Where Temple's bound loses for ¹A₁, ³A₁ and ³B₁ in Li₂⁴⁺ beside two charges −1/2 (centred triangle, R = 0.8 bohr)

Two electrons move in the continuum around fixed point charges: Li(2), X(1) and X(2) form an equilateral triangle, at a distance R from Li(1) at its centre, where R = 0.8. In atomic units Ĥ = h₁ + h₂ + 1/r₁₂, with h = −∇²/2 − 3/r_Li(1) − 3/r_Li(2) + (1/2)/r_X(1) + (1/2)/r_X(2). Energies omit the Coulomb energy among the centres, −2·(3/2)/0.8 + 9/0.8 − 2·(3/2)/1.3856 + (1/4)/1.3856 ≈ 5.515. The point group is C2v, with Li(1) at (0, 0, −0.29), Li(2) at (0, 0, 0.51), X(1) at (0, 0.69, −0.69) and X(2) at (0, −0.69, −0.69). In each of the sectors ¹A₁ (totally symmetric), ³A₁ and ³B₁ (transforming like x), the levels are E₀ ≤ E₁ ≤ …, with each multiplet counted once. How is a trial function's residual spread over kinetic energy, and what does weighting it gain?

Bounds are rounded outwards (lower ones and ρ down, upper ones up), and gaps and percentages come from the printed numbers. Gaps, w and w·m are rounded up, and shares of ‖r‖² down.

Certified lower bounds on the levels of h include −8.181 (1a₁), −5.200 (2a₁), −2.962 (1b₁), −2.434 (3a₁), −1.745 (4a₁), −1.476 (2b₁) and −1.328 (3b₁). Their sums bound the levels of Ĥ, as the repulsion is positive. Bazley's projection, 1/r₁₂ ≥ (Q r₁₂ Q)⁻¹ with Q spanned by the pairs of 37 orbitals, restores part of it:

sector | some low configurations without repulsion | Bazley's E₀ ≥ | Bazley's E₁ ≥
¹A₁ | (1a₁)² −16.362, 1a₁ 2a₁ −13.381, 1a₁ 3a₁ −10.615 | −14.755 | −11.661
³A₁ | 1a₁ 2a₁ −13.381, 1a₁ 3a₁ −10.615, 1a₁ 4a₁ −9.926 | −12.317 | −9.953
³B₁ | 1a₁ 1b₁ −11.143, 1a₁ 2b₁ −9.657, 1a₁ 3b₁ −9.509 | −10.276 | −9.135

For a normalized ψ of K symmetrized correlated Gaussians, λ = ⟨Ĥ⟩ is an upper bound and r = (Ĥ − λ)ψ is the residual. If λ < ρ ≤ E₁, then (Ĥ − E₀)(Ĥ − ρ) ≥ 0, which gives Temple's E₀ ≥ λ − ‖r‖²/(ρ − λ). Even with half its kinetic energy, h is certified to stay above −13.1. So with T the electrons' kinetic energy and any s > 0, Ĥ + c ≥ (T + s)/2 for c = 26.2 + s/2. Dividing the product by Ĥ + c discounts the residual's short wavelengths, and gives the weighted bound E₀ ≥ λ − μ(ρ + c)/(ρ − λ) for a certified μ ≥ 2⟨r|(T + s)⁻¹|r⟩. Both norms are rounded up far enough to cover the rounding of λ.

Both norms come from m(t) = ⟨r|exp(−tT)|r⟩, in which kinetic energies above about 1/t are damped: ‖r‖² = m(0), and μ must be at least 2∫exp(−st)m(t)dt over t > 0. That integrand is convex, so trapezoids overestimate it, and any μ ≥ Σ w·m will do. The weight w is exp(−st) times the lengths of the intervals beside t, with 2/s for the unbounded one. Each sector's first table has m for several bases, and that sum for the largest, all rounded up. Its second compares some smaller bases' gaps with their error, estimated by the height δ of their λ above the best one.

¹A₁ has ρ = −11.661, s = 5 and c = 28.7:

t | m, K = 16 | m, K = 64 | m, K = 256 | w | w·m
0 | 16.1 | 3.29 | 0.487 | 1.00×10⁻⁶ | 4.87×10⁻⁷
1×10⁻⁶ | not computed | not computed | 0.0308 | 5.00×10⁻⁶ | 1.54×10⁻⁷
5×10⁻⁶ | not computed | not computed | 0.0112 | 1.90×10⁻⁵ | 2.13×10⁻⁷
2×10⁻⁵ | not computed | 0.402 | 0.00443 | 9.50×10⁻⁵ | 4.21×10⁻⁷
0.0001 | 6.24 | 0.139 | 0.00153 | 0.000480 | 7.35×10⁻⁷
0.0005 | 2.40 | 0.0447 | 0.000492 | 0.00190 | 9.35×10⁻⁷
0.002 | 0.876 | 0.0166 | 0.000174 | 0.00941 | 1.64×10⁻⁶
0.01 | 0.193 | 0.00427 | 3.90×10⁻⁵ | 0.0457 | 1.79×10⁻⁶
0.05 | 0.0374 | 0.000504 | 5.06×10⁻⁶ | 0.148 | 7.49×10⁻⁷
0.2 | 0.00511 | 5.33×10⁻⁵ | 5.18×10⁻⁷ | 0.203 | 1.06×10⁻⁷

The sum is at most 7.23×10⁻⁶. With μ = 7.23×10⁻⁶ and λ = −14.6549963 the gap is 7.23×10⁻⁶·17.039/2.9939963 ≤ 0.0000412, against Temple's 0.487/2.9939963 ≤ 0.163. So E₀ ∈ [−14.6550375, −14.6549963].

K | λ | δ | ‖r‖² | μ | Temple gap/δ | weighted gap/δ
4 | −14.432 | 0.223 | 42.9 | 0.441 | 69 | 12
8 | −14.589 | 0.0660 | 30.6 | 0.153 | 158 | 13
16 | −14.641 | 0.0140 | 16.1 | 0.0329 | 386 | 13
32 | −14.6527 | 0.00230 | 8.92 | 0.00603 | 1296 | 15
64 | −14.65474 | 0.000256 | 3.29 | 0.000694 | 4293 | 15

³A₁ has ρ = −9.953, s = 5 and c = 28.7:

t | m, K = 16 | m, K = 64 | m, K = 256 | w | w·m
0 | 21.0 | 3.81 | 0.594 | 1.00×10⁻⁶ | 5.94×10⁻⁷
1×10⁻⁶ | not computed | not computed | 0.0438 | 5.00×10⁻⁶ | 2.19×10⁻⁷
5×10⁻⁶ | not computed | not computed | 0.0145 | 1.90×10⁻⁵ | 2.76×10⁻⁷
2×10⁻⁵ | not computed | 0.516 | 0.00555 | 9.50×10⁻⁵ | 5.28×10⁻⁷
0.0001 | 9.18 | 0.179 | 0.00187 | 0.000480 | 8.98×10⁻⁷
0.0005 | 3.35 | 0.0556 | 0.000744 | 0.00190 | 1.42×10⁻⁶
0.002 | 1.15 | 0.0196 | 0.000299 | 0.00941 | 2.82×10⁻⁶
0.01 | 0.291 | 0.00439 | 6.51×10⁻⁵ | 0.0457 | 2.98×10⁻⁶
0.05 | 0.0476 | 0.000608 | 7.92×10⁻⁶ | 0.148 | 1.18×10⁻⁶
0.2 | 0.00671 | 8.08×10⁻⁵ | 7.85×10⁻⁷ | 0.203 | 1.60×10⁻⁷

The sum is at most 1.11×10⁻⁵. With μ = 1.11×10⁻⁵ and λ = −12.2948139 the gap is 1.11×10⁻⁵·18.747/2.3418139 ≤ 0.0000889, against Temple's 0.594/2.3418139 ≤ 0.254. So E₀ ∈ [−12.2949028, −12.2948139].

K | λ | δ | ‖r‖² | μ | Temple gap/δ | weighted gap/δ
4 | −12.016 | 0.279 | 46.1 | 0.457 | 80 | 15
8 | −12.207 | 0.0878 | 37.5 | 0.179 | 189 | 17
16 | −12.274 | 0.0208 | 21.0 | 0.0455 | 435 | 18
32 | −12.2922 | 0.00261 | 9.94 | 0.00591 | 1628 | 18
64 | −12.29451 | 0.000304 | 3.81 | 0.000810 | 5352 | 21

³B₁ has ρ = −9.135, s = 5 and c = 28.7:

t | m, K = 16 | m, K = 64 | m, K = 256 | w | w·m
0 | 7.82 | 1.76 | 0.362 | 5.00×10⁻⁶ | 1.81×10⁻⁶
5×10⁻⁶ | not computed | not computed | 0.0122 | 2.00×10⁻⁵ | 2.44×10⁻⁷
2×10⁻⁵ | not computed | 0.245 | 0.00613 | 9.50×10⁻⁵ | 5.83×10⁻⁷
0.0001 | 2.77 | 0.0787 | 0.00249 | 0.000480 | 1.20×10⁻⁶
0.0005 | 0.956 | 0.0297 | 0.000929 | 0.00190 | 1.77×10⁻⁶
0.002 | 0.361 | 0.0132 | 0.000412 | 0.00941 | 3.88×10⁻⁶
0.01 | 0.124 | 0.00418 | 0.000124 | 0.0457 | 5.67×10⁻⁶
0.05 | 0.0269 | 0.000693 | 2.27×10⁻⁵ | 0.148 | 3.36×10⁻⁶
0.2 | 0.00306 | 8.16×10⁻⁵ | 2.86×10⁻⁶ | 0.203 | 5.81×10⁻⁷

The sum is at most 1.91×10⁻⁵. With μ = 1.91×10⁻⁵ and λ = −10.254513 the gap is 1.91×10⁻⁵·19.565/1.119513 ≤ 0.000334, against Temple's 0.362/1.119513 ≤ 0.324. So E₀ ∈ [−10.254847, −10.254513].

K | λ | δ | ‖r‖² | μ | Temple gap/δ | weighted gap/δ
1 | −9.285 | 0.970 | 23.2 | 1.20 | 159 | 161
2 | −9.700 | 0.555 | 25.1 | 0.702 | 80 | 44
4 | −10.056 | 0.199 | 24.0 | 0.307 | 131 | 33
8 | −10.203 | 0.0515 | 15.2 | 0.0848 | 276 | 30
32 | −10.2531 | 0.00141 | 4.56 | 0.00321 | 2892 | 40

At most 2.72 m(t) of ‖r‖² can lie at kinetic energies T < 1/t, so the rest lies higher. That share is shown for the largest basis, using a lower bound on its ‖r‖². The table also gives the factors by which the error and the two norms fall as K grows, and the enclosure's width relative to the ionization energy (the ion's ground energy, from a separate trial function, less this level's upper bound: −8.179 + 14.654 = 6.475 for ¹A₁, −8.179 + 12.294 = 4.115 for ³A₁, −8.179 + 10.254 = 2.075 for ³B₁).

sector | share of ‖r‖² | K | δ falls by | μ by | ‖r‖² by | width | seconds for the largest basis
¹A₁ | 1 − 2.72·0.0308/0.485 ≥ 82% at T > 1000000 | 16 → 64 | 55 | 47 | 4.9 | 0.00064% | 77
³A₁ | 1 − 2.72·0.0438/0.593 ≥ 79% at T > 1000000 | 16 → 64 | 68 | 56 | 5.5 | 0.0022% | 85
³B₁ | 1 − 2.72·0.0122/0.360 ≥ 90% at T > 200000 | 4 → 32 | 141 | 96 | 5.3 | 0.016% | 120